Quantum Max Cut on a tree with 12 vertices, with weights

On 12 qubits, hᵢⱼ = (1 − SWAPᵢⱼ)/2 projects on a singlet. Bound the top eigenvalue λ of Σ w hᵢⱼ over the 11 edges:
w = 3 on 5–6
w = 2 on 1–2, 2–3, 2–6, 8–9, 11–12
w = 1 on 3–4, 6–7, 6–10, 7–8, 10–11

Bounds are rounded outwards (lower ones down, upper ones up). Percentages come from the printed bounds, and the share of λ that the matching achieves is rounded down.

Any state's score bounds λ from below. A maximum cut, {1,3,6,8,11} | {2,4,5,7,9,10,12}, takes every edge, and scores 18/2 as a product state. Singlets on the matching 1–2, 3–4, 5–6, 8–9, 11–12 leave 1/4 on the other edges, and score 10 + 8/4 = 12.

From above, a star of d edges has Σh ≤ (d+1)/2, so the positive parts of 2⟨h⟩ − 1 form a fractional matching. Its dual, yᵢ + yⱼ ≥ w with y = 2 on {5,8,11} and 1 on {1,2,3,6} (0 elsewhere), gives λ ≤ (18 + 10)/2 = 14.

Squares of Hermitian operators are nonnegative, and expand by h² = h and {hᵢⱼ, hᵢₖ} = (hᵢⱼ + hᵢₖ − hⱼₖ)/2. Images are under (7 10)(8 11)(9 12).
  (7 − 5h₁,₂ − 3h₂,₃ − 2h₂,₆)² = 49 − 32.5h₁,₂ − 22.5h₂,₃ − 16h₂,₆ − 7.5h₁,₃ − 5h₁,₆ − 3h₃,₆, weight 15
  (7 − 3h₂,₃ − 6h₃,₄)² = 49 − 24h₂,₃ − 39h₃,₄ − 9h₂,₄, weight 6
  (5 − (h₂,₆ + h₆,₇ + h₆,₁₀) − 4h₅,₆)² = 25 − 6(h₂,₆ + h₆,₇ + h₆,₁₀) − 18h₅,₆ − 2(h₂,₅ + h₅,₇ + h₅,₁₀) − 0.5(h₂,₇ + h₂,₁₀ + h₇,₁₀), weight 40
  (6 − 2h₇,₈ − 5h₈,₉)² = 36 − 15h₇,₈ − 30h₈,₉ − 5h₇,₉, weight 16, 2 images
The weighted sum is ≥ 0, with constant 15×49 + 6×49 + 40×25 + 2×16×36 = 3181. Dropping non-edges, each coefficient of −h should reach 240w:
  1–2: 15×32.5 = 487.5
  2–3: 15×22.5 + 6×24 = 481.5
  2–6: 15×16 + 40×6 = 480
  3–4: 6×39 = 234, short by 6
  5–6: 40×18 = 720
  6–7, 6–10: 40×6 = 240
  7–8, 10–11: 16×15 = 240
  8–9, 11–12: 16×30 = 480
Since h ≤ 1, λ ≤ (3181 + 6)/240 < 13.2792.

Diagonalization certifies 12.89535 ≤ λ ≤ 12.89536. Measured from the lower end, the stars are 8.6% off and these squares 3.0%. At level k of a hierarchy, a semidefinite program finds the best sum of squares of degree-k polynomials in Paulis or swaps:
  Pauli level 1 (42 moments): λ ≤ 18.0001, 40% off
  swap level 1 (834 moments, 0.3 s): λ ≤ 12.9150, 0.15% off
  Pauli level 2 (834 moments, 0.7 s): λ ≤ 12.9027, 0.057% off
  swap level 1 plus products of two edges (1506 moments, 2 s): λ ≤ 12.89598, 0.0049% off

Uncertified ⟨h⟩ at swap level 1 (in brackets, the top eigenstate), for one edge of each symmetry class: 0.84 (0.85) on 1–2, 0.59 (0.58) on 2–3, 0.45 (0.43) on 2–6, 0.87 (0.88) on 3–4, 0.90 (0.91) on 5–6, 0.44 (0.43) on 6–7, 0.48 (0.48) on 7–8, 0.94 (0.94) on 8–9.

Total spin 6 scores 0. For each lower total spin S, the top eigenvalue, and its bound from swap level 1 with ⟨hS²⟩ = S(S+1)⟨h⟩ imposed:
  S = 5, irrep [11,1], dimension 12 − 1 = 11: 4.975; bound 4.975
  S = 4, irrep [10,2], dimension 66 − 12 = 54: 7.500; bound 7.804
  S = 3, irrep [9,3], dimension 220 − 66 = 154: 9.855; bound 10.403
  S = 2, irrep [8,4], dimension 495 − 220 = 275: 12.166; bound 12.313
  S = 1, irrep [7,5], dimension 792 − 495 = 297: 12.895; bound 12.915
  S = 0, irrep [6,6], dimension 924 − 792 = 132: 12.735; bound 12.741
Only S = 1 has a bound reaching λ.

By the printed squares alone, the matching achieves 12/13.2792 ≥ 90.3% of λ.